10 particles with the Gaussian core exp(−2r²) in a periodic 2D cell

10 identical classical particles lie in a periodic cell of area 10, which is a 1 : 3 rectangle. They and their images interact by v(r) = exp(−2r²). Enclose e₀, the least value of the energy per particle e.

Bounds, including those on the frustration, are rounded outwards (lower ones down, upper ones up). Gaps come from the printed bounds.

The edges are 1.826, 5.477, and the wave exp(2πik·x) with indices (n₁ n₂) has k² = q/30, where q = 9n₁² + n₂². Take Ewald's split v = s + w with w = v and s = 0, as this Gaussian is wide, and let a hat denote the Fourier transform. Then e = b + ½ Σ s(r) + ½ Σ m ŵ(k). The first sum is over a particle's partners and images, averaged over particles, and the second over k ≠ 0, with m = |Σ exp(2πik·x)|²/100. The constant is b = [ŵ(0) − w(0)]/2 = 0.285398163. Both sums are nonnegative, so e₀ ≥ 0.2853.

A Bravais lattice fits if its reciprocal basis has integer indices with determinant ±10. The best found are:
basis | q | first three r (partners) | ½ Σ m ŵ | e, at most
(1 5) (1 −5) | 34, 34 | 1.065 (4), 1.095 (2), 1.826 (2) | 0.01591208 | 0.30131025
(1 4) (2 −2) | 25, 40 | 0.913 (2), 1.155 (2), 1.225 (2) | 0.0289 | 0.3143
(0 5) (2 1) | 25, 37 | 0.913 (2), 1.111 (2), 1.317 (2) | 0.0296 | 0.3150
(0 5) (2 0) | 25, 36 | 0.913 (2), 1.095 (2), 1.426 (4) | 0.0301 | 0.3155
None of 304 numerical descents beats the first.

Following Delsarte and Yudin, move a function g(x) = Σ g_k cos(2πk·x)/10 from the first sum to the second. Both stay nonnegative if g lies below s summed over images and g_k ≥ −ŵ(k), and the bound rises by [g₀ − g(0)]/2. Linear programs find g, and Taylor bounds on boxes prove the inequality. Gaps are relative to the 0.0159 between b and the upper bound. Unused waves have g_k = 0, so their ½ Σ m ŵ is dropped, which is listed for the best trial on the same scale. The relaxed (dual) optimum can give an unused wave an impossible m ≤ −0.002, and the first with k² < 5.5 is named.
q up to | waves | lower bound | gap | dropped | violated | seconds
10 | 12 | no gain | – | 100% | – | 0.04
18 | 22 | no gain | – | 100% | m(2 3) = −0.012 | 0.04
25 | 28 | no gain | – | 100% | – | 0.2
64 | 68 | 0.30131001 | 0.0015% | under 0.1% | – | 0.3 (second of two passes)
So 0.30131001 ≤ e₀ ≤ 0.30131025. The smallest gaps also reflect the solver's tolerance, which tightens from row to row.

Some waves of the best certificate, with m averaged over those related by symmetry (uncertified; 0 means zero within the solvers' tolerance):
indices | number | q | k | ŵ | ŵ + g_k | m, relaxed | m, trial
(0 1) | 2 | 1 | 0.183 | 1.33 | 1.15 | 0 | 0
(0 2) | 2 | 4 | 0.365 | 0.814 | 0.670 | 0 | 0
(0 3) | 2 | 9 | 0.548 | 0.357 | 0.261 | 0 | 0
(1 0) | 2 | 9 | 0.548 | 0.357 | 0.256 | 0 | 0
(1 1) | 4 | 10 | 0.577 | 0.303 | 0.208 | 0 | 0
(1 2) | 4 | 13 | 0.658 | 0.185 | 0.106 | 0 | 0
(0 4) | 2 | 16 | 0.730 | 0.113 | 0.0558 | 0 | 0
(1 3) | 4 | 18 | 0.775 | 0.0813 | 0.0296 | 0 | 0
(0 5) | 2 | 25 | 0.913 | 0.0257 | 0.0011 | 0 | 0
(1 4) | 4 | 25 | 0.913 | 0.0257 | 1.6×10⁻⁵ | 0 | 0
(1 5) | 4 | 34 | 1.065 | 0.00585 | 0 | 1 | 1
(0 6) | 2 | 36 | 1.095 | 0.00421 | 3.9×10⁻⁵ | 0 | 0
(2 0) | 2 | 36 | 1.095 | 0.00421 | 0 | 1 | 1
(2 1) | 4 | 37 | 1.111 | 0.00357 | 2.2×10⁻⁵ | 0 | 0
(2 2) | 4 | 40 | 1.155 | 0.00218 | 0.00056 | 0 | 0
(1 6) | 4 | 45 | 1.225 | 0.000958 | 1.4×10⁻⁵ | 0 | 0
(2 3) | 4 | 45 | 1.225 | 0.000958 | 0.00200 | 0 | 0
(0 7) | 2 | 49 | 1.278 | 0.000496 | 0.00527 | 0 | 0
(2 4) | 4 | 52 | 1.317 | 0.000303 | 0.00206 | 0 | 0

The infinite triangular crystal has e = 0.30119394. This cell provably frustrates it, by between 0.000116 and 0.000117 per particle.